Density-matrix bounds for triplet SiCO as O–C–Si bends, (6e, 6o)

The model geometry, chosen for the triplet, is linear, with these bond lengths in Å: C–O 1.16; Si–C 1.82. From there the angle O–C–Si is set to θ = 90°, 105°, 120°, 135°, 150°, 165° and 180°. At each point H is the Coulomb Hamiltonian of 6 electrons in the 6 natural orbitals of a ³A″ CASSCF/cc-pVDZ solution, with 11 inner orbitals (10 a′, 1 a″) kept full. This finite model is defined by its integrals in double precision, and its lower bounds say nothing about the continuum.

Orbitals at 165° (Cs labels; main atomic weights):
1 (a″): π(C–O); O 2p 68%, C 2p 30%
2 (a′): in-plane π(C–O); O 2p 68%, C 2p 30%
3 (a″): mixed π; Si 3p 74%, C 2p 14%
4 (a′): mixed; Si 3p 74%, C 2p 14%
5 (a′): in-plane π*(C–O, Si–C); C 2p 50%, Si 3p 20%, non-valence 11%
6 (a″): π*(C–O, Si–C); C 2p 50%, Si 3p 20%, non-valence 12%

E(θ) is H's lowest triplet eigenvalue, in millihartree (mEh) from −401.599 hartree. The correlation energy will mean its depth below Φ, the high-spin determinant of these orbitals with most weight in that state. How do the lower bounds hold up along this path, and what do they prove about its shape?

Energy bounds are rounded outwards (lower ones down, upper ones up). The gaps and percentages that follow come from the printed numbers.

⟨H⟩ is linear in the one- and two-electron density matrices (the moments), so its minimum under conditions that every state obeys is a lower bound, here certified in interval arithmetic. The minimizing moments are called the optimum. With annihilators a, occupations n = a†a and their total N, ⟨B†B⟩ ≥ 0 for any linear combination B of monomials aa (D), a†a† (Q) or a†a (G). For aaa (T1) or a†aa (T2), the three-electron terms cancel in ⟨B†B + BB†⟩ ≥ 0. With S_z = S = 1, the sum rules are ⟨X(N↑ − 4)⟩ = ⟨X(N↓ − 2)⟩ = ⟨XS₊⟩ = 0 for X = 1 or a†a.

Full CI gives the trial state Ψ (³A″), which is numerically exact, so the gaps below are the lower bounds' own slack.
θ | natural occupations | weight of Φ | correlation energy | E ≤
90° | 1.97 1.96 1.01 1.00 0.04 0.03 | 0.96 | 68.7 | −3.255
105° | 1.96 1.93 1.01 1.00 0.07 0.04 | 0.94 | 85.4 | 2.479
120° | 1.95 1.94 1.00 1.00 0.05 0.04 | 0.94 | 83.9 | −30.064
135° | 1.95 1.95 1.00 1.00 0.05 0.04 | 0.95 | 82.1 | −54.869
150° | 1.95 1.95 1.00 1.00 0.04 0.04 | 0.95 | 80.8 | −70.826
165° | 1.95 1.95 1.00 1.00 0.04 0.04 | 0.95 | 79.9 | −79.792
180° | 1.95 1.95 1.00 1.00 0.04 0.04 | 0.95 | 79.5 | −82.694

Lower bounds, with each gap as a share of the correlation energy:
θ | DQ | DQG | DQG+T1 | DQG+T1+T2
90° | −174.7 (250%) | −5.52 (3.3%) | −4.500 (1.8%) | −3.438 (0.27%)
105° | −225 (266%) | −0.65 (3.7%) | 0.39 (2.4%) | 1.934 (0.64%)
120° | −248 (260%) | −33.41 (4.0%) | −32.14 (2.5%) | −30.631 (0.68%)
135° | −267 (258%) | −58.10 (3.9%) | −56.859 (2.4%) | −55.376 (0.62%)
150° | −279 (258%) | −73.94 (3.9%) | −72.745 (2.4%) | −71.285 (0.57%)
165° | −286 (258%) | −82.83 (3.8%) | −81.665 (2.3%) | −80.220 (0.54%)
180° | −288 (258%) | −85.70 (3.8%) | −84.550 (2.3%) | −83.111 (0.52%)
mean seconds | 0.08 | 0.1 | 0.3 | 1.9

Next is the DQG optimum, uncertified. An eigenvalue is the least value of a condition's mean square over B with coefficients of norm 1 (– if above −10⁻⁵).
θ | DQG gap | largest difference from Ψ's occupations | T1 eigenvalue | T2 eigenvalue | gap closed by T1
90° | 2.265 | 0.0037 | −0.0019 | −0.0030 | 45%
105° | 3.129 | 0.0078 | −0.0026 | −0.0039 | 33%
120° | 3.346 | 0.0063 | −0.0034 | −0.0046 | 38%
135° | 3.231 | 0.0058 | −0.0034 | −0.0048 | 38%
150° | 3.114 | 0.0056 | −0.0032 | −0.0046 | 38%
165° | 3.038 | 0.0055 | −0.0030 | −0.0044 | 38%
180° | 3.006 | 0.0055 | −0.0029 | −0.0043 | 38%

At 105°, Ψ has the leading weights |221100⟩ 0.944, |201120⟩ 0.020, |111111⟩ 0.016 (digits are occupations of that point's natural orbitals, in order). The DQG optimum violates T1, for example on orbitals 1 [π(C–O)], 2 [in-plane π(C–O)], 3 [mixed π], 5 [in-plane π*(C–O)] and 6 [π*(C–O, Si–C)]. Take B₁ = a₃↓a₁↓a₁↑, B₂ = a₅↑a₂↓a₁↓ and B₃ = a₆↓a₁↓a₁↑ (braces are anticommutators).
rounded mean of | Ψ | DQG
{B₁†, B₁} = n₁↑n₁↓n₃↓ + (1−n₁↑)(1−n₁↓)(1−n₃↓) = 1 − n₁↑ − n₁↓ − n₃↓ + n₁↑n₁↓ + n₁↑n₃↓ + n₁↓n₃↓ | 0.00806 | 0.00883
{B₂†, B₂} = n₁↓n₂↓n₅↑ + (1−n₁↓)(1−n₂↓)(1−n₅↑) | 0.00711 | 0.00774
{B₃†, B₃} = n₁↑n₁↓n₆↓ + (1−n₁↑)(1−n₁↓)(1−n₆↓) | 0.00337 | 0.00301
{B₁†, B₂} = −[n₁↓ + (1−n₁↓)]a†₁↑a†₃↓a₅↑a₂↓ = −a†₁↑a†₃↓a₅↑a₂↓ | −0.00099 | −0.00133
{B₁†, B₃} = [n₁↑n₁↓ − (1−n₁↑)(1−n₁↓)]a†₃↓a₆↓ = −(1 − n₁↑ − n₁↓)a†₃↓a₆↓ | 0.00459 | 0.00526
{B₂†, B₃} = −[n₁↓ + (1−n₁↓)]a†₂↓a†₅↑a₆↓a₁↑ = −a†₂↓a†₅↑a₆↓a₁↑ | 0.00154 | 0.00201
For B = B₁ + B₂ − 2B₃, the last column gives ⟨B†B + BB†⟩ = 0.00883 + 0.00774 + 4×0.00301 − 2×0.00133 − 4×0.00526 − 4×0.00201 = −0.00313, against 0.00215 in Ψ. Alone, this 3×3 block, the better of two tried, gives E ≥ −0.61, closing 1.3% of the gap.

At 120°, where the DQG gap is largest in mEh, Ψ has the leading weights |221100⟩ 0.944, |111111⟩ 0.014, |201120⟩ 0.012. The DQG optimum violates T1, for example on orbitals 1 [π(C–O)], 2 [in-plane π(C–O)], 4 [on Si], 5 [in-plane π*(C–O)] and 6 [π*(C–O, Si–C)]. Take B₁ = a₆↑a₅↓a₁↓, B₂ = a₅↑a₄↓a₂↓ and B₃ = a₅↓a₅↑a₂↓, with {B₁†, B₂} = 0.
rounded mean of | Ψ | DQG
{B₁†, B₁} = n₁↓n₅↓n₆↑ + (1−n₁↓)(1−n₅↓)(1−n₆↑) = 1 − n₁↓ − n₅↓ − n₆↑ + n₁↓n₅↓ + n₁↓n₆↑ + n₅↓n₆↑ | 0.0137 | 0.0152
{B₂†, B₂} = n₂↓n₄↓n₅↑ + (1−n₂↓)(1−n₄↓)(1−n₅↑) | 0.0093 | 0.0092
{B₃†, B₃} = n₂↓n₅↑n₅↓ + (1−n₂↓)(1−n₅↑)(1−n₅↓) | 0.0033 | 0.0026
{B₁†, B₃} = −[n₅↓ + (1−n₅↓)]a†₁↓a†₆↑a₅↑a₂↓ = −a†₁↓a†₆↑a₅↑a₂↓ | 0.0025 | 0.0041
{B₂†, B₃} = −[n₂↓n₅↑ − (1−n₂↓)(1−n₅↑)]a†₄↓a₅↓ = (1 − n₂↓ − n₅↑)a†₄↓a₅↓ | 0.0043 | 0.0050
For B = B₁ + B₂ − 3B₃, the last column gives ⟨B†B + BB†⟩ = 0.0152 + 0.0092 + 9×0.0026 − 6×0.0041 − 6×0.0050 = −0.0068, against 0.0119 in Ψ. Alone, this 3×3 block gains next to nothing.

That optimum also violates T2, for example on orbitals 1 [π(C–O)], 2 [in-plane π(C–O)], 3 [mixed π], 4 [on Si], 5 [in-plane π*(C–O)] and 6 [π*(C–O, Si–C)]. Take B₁ = a†₄↓a₃↑a₁↑, B₂ = a†₁↓a₆↑a₂↑, B₃ = a†₁↓a₅↑a₁↑ and B₄ = a†₂↓a₆↑a₁↑, with {B₁†, B₂} = 0.
rounded mean of | Ψ | DQG
{B₁†, B₁} = n₁↑n₃↑(1−n₄↓) + (1−n₁↑)(1−n₃↑)n₄↓ = n₄↓ + n₁↑n₃↑ − n₁↑n₄↓ − n₃↑n₄↓ | 0.97000 | 0.96652
{B₂†, B₂} = (1−n₁↓)n₂↑n₆↑ + n₁↓(1−n₂↑)(1−n₆↑) | 0.02722 | 0.03112
{B₃†, B₃} = n₁↑(1−n₁↓)n₅↑ + (1−n₁↑)n₁↓(1−n₅↑) | 0.01303 | 0.01507
{B₄†, B₄} = n₁↑(1−n₂↓)n₆↑ + (1−n₁↑)n₂↓(1−n₆↑) | 0.00166 | 0.00230
{B₁†, B₃} = −[n₁↑ + (1−n₁↑)]a†₁↓a†₃↑a₅↑a₄↓ = −a†₁↓a†₃↑a₅↑a₄↓ | −0.00382 | −0.01454
{B₁†, B₄} = −[n₁↑ + (1−n₁↑)]a†₂↓a†₃↑a₆↑a₄↓ = −a†₂↓a†₃↑a₆↑a₄↓ | −0.02715 | −0.03758
{B₂†, B₃} = [(1−n₁↓) + n₁↓]a†₂↑a†₆↑a₅↑a₁↑ = a†₂↑a†₆↑a₅↑a₁↑ | −0.01731 | −0.01951
{B₂†, B₄} = −[n₆↑ + (1−n₆↑)]a†₂↑a†₂↓a₁↓a₁↑ = −a†₂↑a†₂↓a₁↓a₁↑ | −0.00333 | −0.00301
{B₃†, B₄} = −[n₁↑ + (1−n₁↑)]a†₂↓a†₅↑a₆↑a₁↓ = −a†₂↓a†₅↑a₆↑a₁↓ | 0.00251 | 0.00411
For B = B₁ − 5B₂ − 12B₃ + 23B₄, the last column gives ⟨B†B + BB†⟩ = 0.96652 + 25×0.03112 + 144×0.01507 + 529×0.00230 + 24×0.01454 − 46×0.03758 − 120×0.01951 + 230×0.00301 − 552×0.00411 = −0.16604, against 0.55092 in Ψ. Alone, this 4×4 block gains next to nothing.

At 165°, Ψ has the leading weights |221100⟩ 0.949, |111111⟩ 0.012, |201120⟩ 0.0083. The DQG optimum violates T1, for example on orbitals 1 [π(C–O)], 2 [in-plane π(C–O)], 3 [mixed π], 5 [in-plane π*(C–O, Si–C)] and 6 [π*(C–O, Si–C)]. Take B₁ = a₅↑a₂↓a₁↓, B₂ = a₃↓a₁↓a₁↑ and B₃ = a₆↓a₁↓a₁↑.
rounded mean of | Ψ | DQG
{B₁†, B₁} = n₁↓n₂↓n₅↑ + (1−n₁↓)(1−n₂↓)(1−n₅↑) = 1 − n₁↓ − n₂↓ − n₅↑ + n₁↓n₂↓ + n₁↓n₅↑ + n₂↓n₅↑ | 0.0101 | 0.0101
{B₂†, B₂} = n₁↑n₁↓n₃↓ + (1−n₁↑)(1−n₁↓)(1−n₃↓) | 0.0089 | 0.0101
{B₃†, B₃} = n₁↑n₁↓n₆↓ + (1−n₁↑)(1−n₁↓)(1−n₆↓) | 0.0036 | 0.0034
{B₁†, B₂} = −[n₁↓ + (1−n₁↓)]a†₂↓a†₅↑a₃↓a₁↑ = −a†₂↓a†₅↑a₃↓a₁↑ | 0.0009 | 0.0019
{B₁†, B₃} = −[n₁↓ + (1−n₁↓)]a†₂↓a†₅↑a₆↓a₁↑ = −a†₂↓a†₅↑a₆↓a₁↑ | −0.0013 | −0.0015
{B₂†, B₃} = [n₁↑n₁↓ − (1−n₁↑)(1−n₁↓)]a†₃↓a₆↓ = −(1 − n₁↑ − n₁↓)a†₃↓a₆↓ | 0.0052 | 0.0060
For B = B₁ − 2B₂ + 3B₃, the last column gives ⟨B†B + BB†⟩ = 0.0101 + 4×0.0101 + 9×0.0034 − 4×0.0019 − 6×0.0015 − 12×0.0060 = −0.0075, against 0.0043 in Ψ. Alone, this 3×3 block gives E ≥ −82.81, closing 0.7% of the gap.

That optimum also violates T2, for example on orbitals 1 [π(C–O)], 2 [in-plane π(C–O)], 5 [in-plane π*(C–O, Si–C)] and 6 [π*(C–O, Si–C)]. Take B₁ = n₅↑a₂↓, B₂ = n₆↑a₂↓, B₃ = a†₂↑a₁↓a₁↑ and B₄ = a†₅↑a₆↑a₁↓, with {B₁†, B₃} = {B₂†, B₃} = 0.
rounded mean of | Ψ | DQG
{B₁†, B₁} = n₂↓n₅↑ + (1−n₂↓)n₅↑ = n₅↑ | 0.02492 | 0.02805
{B₂†, B₂} = n₂↓n₆↑ + (1−n₂↓)n₆↑ | 0.02467 | 0.02776
{B₃†, B₃} = n₁↑n₁↓(1−n₂↑) + (1−n₁↑)(1−n₁↓)n₂↑ | 0.02326 | 0.02463
{B₄†, B₄} = n₁↓(1−n₅↑)n₆↑ + (1−n₁↓)n₅↑(1−n₆↑) | 0.01314 | 0.01299
{B₁†, B₂} = n₂↓n₅↑n₆↑ + (1−n₂↓)n₅↑n₆↑ = n₅↑n₆↑ | 0.00516 | 0.00737
{B₁†, B₄} = a†₂↓a†₅↑a₅↑a†₅↑a₆↑a₁↓ = a†₂↓a†₅↑a₆↑a₁↓ | −0.00213 | −0.00404
{B₂†, B₄} = a†₅↑a₆↑a₁↓a†₂↓a†₆↑a₆↑ = −a†₂↓a†₅↑a₆↑a₁↓ | 0.00213 | 0.00404
{B₃†, B₄} = −[n₁↓ + (1−n₁↓)]a†₁↑a†₅↑a₆↑a₂↑ = −a†₁↑a†₅↑a₆↑a₂↑ | 0.01571 | 0.01727
For B = B₁ − B₂ − 3B₃ + 4B₄, the last column gives ⟨B†B + BB†⟩ = 0.02805 + 0.02776 + 9×0.02463 + 16×0.01299 − 2×0.00737 − 8×0.00404 − 8×0.00404 − 24×0.01727 = −0.00854, against 0.04773 in Ψ. Alone, this 4×4 block gains next to nothing.

One point's lower bound and another's upper bound enclose E(105°) − E(180°), which the trial energies put at 85.173.
conditions | at least | at most | width over that
DQG | −0.65 − (−82.694) = 82.044 | 2.479 − (−85.70) = 88.179 | 7.2%
DQG+T1 | 0.39 − (−82.694) = 83.084 | 2.479 − (−84.550) = 87.029 | 4.6%
DQG+T1+T2 | 1.934 − (−82.694) = 84.628 | 2.479 − (−83.111) = 85.59 | 1.1%
DQG+T1 proves that 180° is the lowest of these points in this orbital space, whereas DQG cannot rule out 165°.